Is there a complete gap above band 2 of a tetragonal lattice with space group P4/mnc?

An atom in the infinite continuum has H = −∇² + V with

V = −2 (cos x cos z + cos y cos z) − 1.5 (sin 2x sin y − sin x sin 2y).

The coordinates are the phases bᵢ·r of the cell's reciprocal basis, so ∇² = ∂x² + ∂y² + 0.75∂z², with energies in units of ħ²b₁²/2m. Reciprocal vectors G = (h, j, l) have integer entries, and |G|² = h² + j² + 0.75l². Bound Δ = min E₃(k) − max E₂(k), over the whole Brillouin zone of the primitive cell.

Bounds are rounded outwards (lower ones down, upper ones up), and squared distances are rounded up. Percentages and bounds on Δ come from the printed numbers, unless marked “before rounding” or “by slope”.

Term by term V ≥ −(2×2 + 1.5×2) = −7, and subdividing the cell proves V ≥ v = −4.01. Treated as separate oscillators (uncertified), the wells give Δ ≈ 2.0.

well at (in units of π) | per primitive cell | V | curvatures κ | quanta √(2κ) | lowest level
(0, 0, 0) | 2 | −4.00 | 2.00, 2.00, 3.00 | 2.00, 2.00, 2.45 | −0.78

Symmetry and time reversal leave 1/16 of the zone, a polyhedron with corners Γ = (0, 0, 0), Z = (0, 0, 1/2), X = (1/2, 0, 0), R = (1/2, 0, 1/2), M = (1/2, 1/2, 0) and A = (1/2, 1/2, 1/2), where |k|² ≤ 11/16. Plane waves up to a cutoff give upper bounds. On the rest H(k) ≥ d(G) = (|G| − |k|max)² − 4.01. If every d exceeds 0.3, subtracting Σ V|G⟩⟨G|V/(d − 0.3) over them (Schur) gives a lower matrix, whose levels below 0.3 are lower bounds at every k. Where a coarse search puts the edges, the two matrices give:

G² up to | waves | least d | E₂ at Γ | E₃ at M
3 | 29 | (√4 − 0.829)² − 4.01 ≈ −2.6 | ≤ −0.827, no lower bound | ≤ 0.204, no lower bound
5.75 | 81 | (√6.75 − 0.829)² − 4.01 ≈ −0.9 | ≤ −1.120, no lower bound | ≤ −0.126, no lower bound
9.75 | 147 | (√10 − 0.829)² − 4.01 ≈ 1.4 | [−1.300, −1.141] | [−0.418, −0.157]
14.75 | 277 | (√15.75 − 0.829)² − 4.01 ≈ 5.8 | [−1.1593, −1.1576] | [−0.1967, −0.1873]
20 | 455 | (√20.75 − 0.829)² − 4.01 ≈ 9.9 | [−1.15840, −1.15818] | [−0.1922, −0.1910]

With 455 waves, the symmetry points and corners show that Δ ≤ −0.191 + 1.159 = 0.968:

k | levels for V = 0 | lower bands, roughly | E₂ | E₃
Γ | 0, 3/4 (×2) | −1.26 | [−1.159, −1.158] | [0.034, 0.036]
Z | 3/16 (×2), 19/16 (×8) | −1.21 | [−1.213, −1.211] | [0.157, 0.158]
X | 1/4 (×2), 1 (×4) | −1.20 | [−1.200, −1.198] | [−0.050, −0.048]
R | 7/16 (×4) | −1.20 | [−1.197, −1.196] | [−0.081, −0.079]
M | 1/2 (×4) | −1.18 | [−1.183, −1.182] | [−0.193, −0.191]
A | 11/16 (×8) | −1.18 | [−1.182, −1.181] | [−0.043, −0.040]

In between, use that H(k) − |k|² is affine in k. Cut the domain into eight cells and freeze the two lowest states of each centre. Their top Ritz value is at least E₂ and convex in k, so the corners prove E₂ ≤ −1.031:

corners (worst 6 cells) | top Ritz value there
(1/4, 1/4, 1/4), Z, R, A | −1.142, −1.074, −1.120, −1.031
Γ, Z, R, (1/4, 1/4, 1/4) | −1.034, −1.137, −1.056, −1.133
(1/4, 1/4, 1/4), X, R, A | −1.131, −1.080, −1.131, −1.041
(1/4, 1/4, 1/4), X, M, A | −1.131, −1.064, −1.111, −1.056
Γ, X, (1/4, 1/4, 0), (1/4, 1/4, 1/4) | −1.068, −1.100, −1.149, −1.131
Γ, X, (1/4, 0, 1/4), (1/4, 1/4, 1/4) | −1.070, −1.102, −1.159, −1.129

For E₃, cut the domain afresh, and in each cell add to the lower matrix a large multiple of the projector on the centre's two lowest states. That has rank two, so the least eigenvalue μ is still at most E₃. For any point c, μ − |k − c|² is concave in k, so its least value at the corners bounds the whole cell. With rounded entries this gives E₃ ≥ −0.249:

corners (worst 6 cells) | μ there | c | squared distance to c | least difference
(1/4, 1/4, 0), (1/2, 1/4, 0), M, (1/4, 1/4, 1/4) | −0.112, −0.154, −0.249, −0.076 | M | 0.125, 0.063, 0, 0.172 | −0.249
(1/4, 1/4, 1/4), X, M, A | −0.086, −0.076, −0.229, −0.094 | (0.5, 0.4, 0.07) | 0.110, 0.164, 0.014, 0.149 | −0.243
Γ, Z, R, (1/4, 1/4, 1/4) | −0.011, 0.113, −0.198, −0.080 | (0.36, 0, 0.36) | 0.227, 0.145, 0.035, 0.084 | −0.238
Γ, X, R, (1/4, 1/4, 1/4) | −0.064, −0.092, −0.165, −0.102 | (0.31, 0, 0.31) | 0.169, 0.109, 0.064, 0.069 | −0.233
(1/4, 1/4, 1/4), Z, R, A | −0.079, 0.042, −0.126, −0.165 | (0.42, 0.29, 0.5) | 0.078, 0.261, 0.091, 0.051 | −0.219
(1/4, 1/4, 1/4), X, R, A | −0.105, −0.065, −0.101, −0.142 | (0.5, 0.29, 0.3) | 0.066, 0.152, 0.115, 0.075 | −0.217

Conversely, E₂ ≥ −1.1584 at Γ and E₃ ≤ −0.1910 at M, so Δ ≤ 0.9674. The slack is the distance to that, as a share of its size. Now bisect the worst cell repeatedly, each half keeping its parent's bound if that is better. Here the corner values and distances aren't rounded. For comparison, the last column uses only that √(E + 4.01) has slope at most 1 in k, with at least as many cells.

cells | max E₂ ≤ | min E₃ ≥ | Δ ≥ | slack | time | Δ ≥, by slope
3 + 3 | −0.937 | −0.341 | 0.596 | 38% | 0.5 s | −2.335
8 + 8 | −1.031 | −0.249 | 0.782 | 19% | 1.6 s | −1.528
40 + 40 | −1.122 | −0.194 | 0.928 | 4.1% | 10 s | −0.540
200 + 40 | −1.1559 | −0.1932 | 0.9627 | 0.49% | 17 s | 0.211

So 0.9627 ≤ Δ ≤ 0.9674, and the gap is complete. Before rounding, the cutoff's uncertainty in the two levels behind the upper bound makes up 28% of this interval. The cells that could still hold the edges are too spread out to locate them. The oscillator estimate is about 2.1 times the gap.

The same proof at other depths gives:

V scaled by | max E₂ | min E₃ | Δ
0.25 | [0.455, 0.457] | [0.454, 0.455] | [−0.003, 0.000]
0.5 | [−0.019, −0.016] | [0.320, 0.321] | [0.336, 0.340]
0.75 | [−0.564, −0.562] | [0.102, 0.103] | [0.664, 0.667]
1 | [−1.1584, −1.1559] | [−0.1932, −0.1910] | [0.9627, 0.9674]